Quantum bond vibrations in a C₈H₈ skeleton with one four-membered ring

In a Su–Schrieffer–Heeger model without Coulomb terms, 8 π electrons in all, each of spin ½, move on 8 carbon atoms, bonded along 1–2–3–4–5–6–7–8, 3–6. The one-electron matrix h has −t on each of the 8 bonds, and each t is the coordinate of its own untruncated oscillator, with the potential (t − 1)²/κ and the quantum ω. In units of an unstrained bond's hopping, κ = 0.4 and ω = 0.1. Enclose the ground energy E, counted from the free oscillators' zero-point energy.

Bounds are rounded outwards (lower ones down, upper ones up), and both terms of a bond's energy are rounded so as to lower it. The tables' gaps come from the printed numbers.

At t = 1, det(x + h) = x²(x − 1)(x + 1)(x² − x − 3)(x² + x − 3). The occupied Hückel levels are −2.303, −1.303, −1.000, 0, which before rounding give −9.211. A Lewis structure that doubles 1–2, 3–6, 4–5, 7–8, at t = 1.4, gives E ≤ −4·2.4 = −9.6.

At any geometry the electrons' energy is at least −tr|X|, with X = h − μ, and tr|X| ≤ tr(A + XA⁻¹X)/2 for every matrix A > 0. That is quadratic in the t's, so H lies above a set of softened harmonic oscillators. For μ = 0 and a diagonal A, each atom adds −A/2. A bond gains −ct², with c the mean of 1/A on its two atoms, and its ground energy is −c/(1 − κc) + (ω/2)(√(1 − κc) − 1).
A = 1.8, as in McClelland's bound, gives E ≥ −8·0.9 − 8(0.7143 + 0.006) = −12.9624. Better, take A = 1.4 on the two atoms with one bond, 1.8 on the four atoms with two bonds and 2.2 on the two atoms with three bonds:
two bonds of type 1–2: c = 40/63, 1 − κc = 47/63, energy −0.8511 − 0.0069
one bond of type 2–2: c = 5/9, 1 − κc = 7/9, energy −0.7143 − 0.006
four bonds of type 2–3: c = 50/99, 1 − κc = 79/99, energy −0.633 − 0.0054
one bond of type 3–3: c = 5/11, 1 − κc = 9/11, energy −0.5556 − 0.0048
So E ≥ −(2·1.4 + 4·1.8 + 2·2.2)/2 − 2·0.858 − 1·0.7203 − 4·0.6384 − 1·0.5604 = −12.7503.

From above, relaxing the bonds to t = 1 + κp, with p the bond order, moves the levels to −2.76, −1.64, −1.36, −0.22, at an elastic cost of 1.404. From the unrounded levels, that determinant gives E ≤ −10.575, and mixing in states with one phonon and one electron–hole pair gives E ≤ −10.592 (20 ms). The unrounded levels' HOMO–LUMO gap goes from 0 to 0.446. The tables give upper minus lower bound relative to the upper bound's gain over Hückel, here 1.381. The choice A = |X|, with μ at the Fermi level, makes the inequality exact at one geometry. At the relaxed one its diagonal is 1.16, 1.73, 1.67, 1.43, 1.43, 1.67, 1.73, 1.16. The first two rows are worked above, and the last bound is a separate certificate with a full matrix A.
A | E ≥ | gap
a number | −12.9624 | 172%
by number of bonds | −12.7503 | 156%
|X| with every t ≈ 1.23 | no bound: A is singular | undefined
|X| at the relaxed geometry | no bound: the oscillators are unstable | undefined
optimized (30 ms) | −10.782 | 14%

The optimized A leaves frequencies of 0.10, 0.62, 0.62, 0.65, 0.65, 0.88, 0.88, 0.91 times ω. Against the determinant it loses 0.207, 35% of that in the potential's minimum and 65% in zero-point energy, while the phonon admixture gains 0.017. Uncertified:
bonds | relaxed t | mean t in the lower bound
1–2, 7–8 | 1.34 | 1.33
2–3, 6–7 | 1.19 | 1.20
3–4, 5–6 | 1.03 | 1.17
3–6 | 1.31 | 1.16
4–5 | 1.39 | 1.25

one change | range of relaxed t | E ≥, relaxed A | E ≥, optimized A | E ≤ | gap
ω = 0.03 | as above | unstable | −10.686 | −10.580 | 7.7%
ω = 0.3 | as above | unstable | −11.031 | −10.621 | 29%
ω = 0.5 | as above | unstable | −11.240 | −10.646 | 41%
ω = 1 | as above | unstable | −11.672 | −10.695 | 66%
κ = 0.1 | 1.01 to 1.10 | unstable | −9.662 | −9.549 | 33%
κ = 0.2 | 1.02 to 1.19 | unstable | −10.038 | −9.892 | 21%
κ = 0.3 | 1.03 to 1.29 | unstable | −10.410 | −10.240 | 17%
κ = 1.2 | 1.03 to 2.19 | unstable | −13.817 | −13.521 | 6.9%
κ = 1.5 | 1.03 to 2.49 | unstable | −14.972 | −14.655 | 5.8%